Six strictly correlated electrons in a dome-shaped cloud

In continuous three-dimensional space, six electrons have a density ρ ∝ (1 − r²/4) for r < 2. Pairs at distance d repel with w = 1/√(d² + 1). V is the least mean repulsion of any plan, a joint distribution of the 6 positions with density ρ.

Bounds on V are rounded outwards (lower ones down, upper ones up), and percentages come from the printed numbers unless stated otherwise.

A first bound uses only ∫r²ρ = 6·(12/7) = 72/7. As Σ_{i<j} d² = 6Σ|r_i|² − |Σr_i|², the mean d² of the 15 pairs is at most (2/5)·(72/7) ≈ 4.11, and since w is falling and convex in d², V is at least 15 times w at that d²: V ≥ 6.63.

Upper bounds. The mean number N(r) within r is 1, 2, … at r = 0.842, 1.09, 1.29, 1.47, 1.65. Cut ρ into 2400 thin shells of equal weight, deal them into 400 equally likely configurations, optimize each one's angles and rotate it at random. Placing electrons at N(r) = t, 1 + t, 2 + t, … for 0 < t < 1 gives V ≤ 7.0053, the zigzag t, 2 − t, 2 + t, 4 − t, 4 + t, … gives 6.9915, and annealing the deal gives 6.9901 (4 s).

Lower bounds. Suppose w ≥ g = u(r) + u(r′) + Σ_{l≤L} K_l(r, r′) P_l(cos θ) at all radii and mutual angles θ, where each kernel K_l is positive semidefinite. Summed over all pairs and self-pairs, its term is a sum of squared multipole moments, which average at least those of ρ (zero for l > 0). So V ≥ 5∫ρu + ½∬ρρK₀ − ½Σ∫ρK_l(r, r). A semidefinite program finds g in 18 radial splines, and interval arithmetic checks it everywhere, lowering it slightly where needed. Gaps to the best plan are relative to its repulsion:
L | unknowns | V ≥ | gap | time | g at r = r′ = 1.3
0 | 171 | 5.7246 | 18% | 3 s | 0.359
1 | 342 | 6.8953 | 1.4% | 5 s | 0.474 + 0.146 cos θ
2 | 513 | 6.9840 | 0.087% | 5 s | 0.498 + 0.180 cos θ + 0.041 P₂
3 | 684 | 6.9842 | 0.084% | 6 s | 0.498 + 0.181 cos θ + 0.041 P₂
4 | 855 | no gain | 0.084% | 8 s | 0.498 + 0.181 cos θ + 0.041 P₂
Terms of g under 0.0005 in size are left out.

So 6.9842 ≤ V ≤ 6.9901. What follows is uncertified. In the best plan, multipole fluctuations account for 4% of the unrounded gap (l = 1) and 42% (l = 2). The rest is any other l, w − g on the plan's pairs, and discretization.

The bound's derivative approximates the Kantorovich potential v = δV/δρ; a trap −v would balance the repulsion. The last three columns are averages over the best plan, for an electron at r and for the count within r:
r | N(r) | ρ | v − v(1.9) | outward force | distance to nearest neighbour | count's variance
0.48 | 0.20 | 0.42 | 0.982 | 0.49 | 1.4 | 0.16
0.7 | 0.60 | 0.39 | 0.861 | 0.64 | 1.5 | 0.24
0.88 | 1.13 | 0.36 | 0.741 | 0.71 | 1.5 | 0.24
1 | 1.59 | 0.34 | 0.655 | 0.73 | 1.6 | 0.24
1.1 | 2.04 | 0.31 | 0.581 | 0.75 | 1.4 | 0.32
1.2 | 2.54 | 0.29 | 0.506 | 0.76 | 1.4 | 0.82
1.3 | 3.08 | 0.26 | 0.430 | 0.76 | 1.4 | 0.98
1.4 | 3.63 | 0.23 | 0.355 | 0.75 | 1.5 | 0.58
1.5 | 4.19 | 0.20 | 0.280 | 0.74 | 1.6 | 0.32
1.6 | 4.73 | 0.16 | 0.208 | 0.72 | 1.7 | 0.61
1.7 | 5.22 | 0.12 | 0.137 | 0.69 | 1.7 | 0.43
1.9 | 5.90 | 0.044 | 0 | 0.65 | 2.0 | 0.09

How closely the rounded series for g follow w at r = r′ = 1.3:
θ | w | L = 1 | L = 2 | L = 4
15° | 0.947 | 0.615 | 0.709 | 0.710
30° | 0.830 | 0.600 | 0.680 | 0.680
45° | 0.709 | 0.577 | 0.636 | 0.636
60° | 0.610 | 0.547 | 0.583 | 0.583
75° | 0.534 | 0.512 | 0.528 | 0.528
90° | 0.478 | 0.474 | 0.478 | 0.478
105° | 0.436 | 0.436 | 0.435 | 0.435
120° | 0.406 | 0.401 | 0.403 | 0.402
150° | 0.370 | 0.348 | 0.368 | 0.367
180° | 0.359 | 0.328 | 0.359 | 0.358

Each program's dual is a relaxed pair distribution. In any plan 6 + 2⟨Σ_{i<j} P_l(cos θ)⟩ is a mean square, but these distributions need to keep it nonnegative only for l ≤ L:
l | L = 1 | L = 2 | L = 4 | plan
1 | 0.1 | 0.1 | 0.1 | 0.1
2 | −7 | 0.2 | 0.2 | 0.03
3 | 14 | 0.5 | 0.9 | 0.5
4 | 13 | 20 | 20 | 20
5 | −2.4 | −0.3 | −0.5 | 0.8
6 | 4 | 6 | 6 | 4

Some of the plan's configurations, as radii and angles from the outermost, with their repulsion before rounding:
1.7 at 0°, 1.6 at 151°, 1.4 at 90°, 1.4 at 90°, 1.1 at 104°, 0.38 at 72°: repulsion 6.98
1.7 at 0°, 1.6 at 166°, 1.3 at 90°, 1.3 at 90°, 1.0 at 96°, 0.55 at 81°: repulsion 6.99
2.0 at 0°, 1.6 at 169°, 1.2 at 90°, 1.2 at 90°, 0.99 at 93°, 0.66 at 79°: repulsion 6.96
1.8 at 0°, 1.7 at 173°, 1.2 at 90°, 1.2 at 90°, 0.95 at 93°, 0.74 at 86°: repulsion 6.97
1.5 at 0°, 1.5 at 179°, 1.4 at 90°, 1.4 at 90°, 0.81 at 90°, 0.75 at 89°: repulsion 7.05